Temple and Schur bounds for Fe₄ as a square with coupled diagonals

All 4 sites are Fe³⁺ (s = 5/2). H = Σ J Sᵢ·Sⱼ over 6 bonds (model values, cm⁻¹):
J = 50 on 1–3, 2–4
J = 10 on 1–2, 1–4, 3–4
J = 9 on 2–3
Bound E(S), the lowest energy of total spin S, and find the ground state's spin.

Bounds are rounded outwards (lower ones down, upper ones up), and the squared elements w and the terms of Schur's sum are rounded up. Errors and differences come from the printed numbers.

With S(…) summing spins, H is H₀ = 50 S₁·S₃ + 50 S₂·S₄ + 10 S(1,3)·S(2,4) plus V = −S₂·S₃. If S(1,3) and S(2,4) have spins a and b, H₀ has Kambe's levels ε = 20 a(a+1) + 20 b(b+1) + 5 S(S+1) − 875. Also −S₂·S₃ ≥ −(5/2)×(5/2) = −6.25.

By Weyl, a sector's nth level is at least its nth ε − 6.25; ρ is this bound for n = 2. Its first Kambe state has ⟨H⟩ = η ≥ E, where each bond of V adds J × projection factors × the dot product of the groups it joins. V's squared elements w to other states follow from 6j symbols, and only nonzero ones are listed. Temple gives E ≥ η − Σw/(ρ − η) if η < ρ. The Schur complement gives E ≥ L if L < ρ and Σ w/(ε − 6.25 − L) ≤ η − L.

S = 0, 6 multiplets: (a, b) = (0, 0) at ε = −875, (1, 1) at −795, (2, 2) at −635, (3, 3) at −395, …
  η = −875 + 0 = −875, and ρ = −801.25.
  To (1, 1) at −795: w < 25.5209
  Temple: E ≥ −875 − 25.5209/73.75 ≥ −875.347.
  Schur: L = −875.345 works, as 25.5209/74.095 ≤ 0.344435 ≤ 0.345.

S = 1, 15 multiplets: (a, b) = (0, 1) at ε = −825, (1, 0) at −825, (1, 1) at −785, (1, 2) at −705, …
  η = −825 + 0 = −825. The lowest ε is degenerate, so Weyl's E ≥ −831.25 stands.

Diagonalization certifies −875.31607 ≤ E(0) ≤ −875.31606. Errors from that upper end, relative to η − E ≈ −875 + 875.31606 = 0.31606, with Schur and Ritz keeping the lowest Kambe states exactly:
  Weyl: ≥ −881.25 (1877%)
  Temple: ≥ −875.347 (9.8%)
  1 state: ≥ −875.345 (9.2%), ≤ −875 (100%)
  2 states: ≥ −875.31608 (<0.01%), ≤ −875.31579 (0.085%)
With the true second level, about −794.2900, in place of ρ, Temple's formula would give −875 − 25.5209/80.71 ≈ −875.31620, an error of 0.044%.

For other spins Weyl gives E(2) ≥ −771.25 from (1, 1), E(3) ≥ −661.25 from (1, 2), E(4) ≥ −541.25 from (2, 2), and no less for the rest. So S = 0 is lowest, by between −831.25 + 875.31606 = 44.06606 and −825 + 875.31607 = 50.31607 cm⁻¹.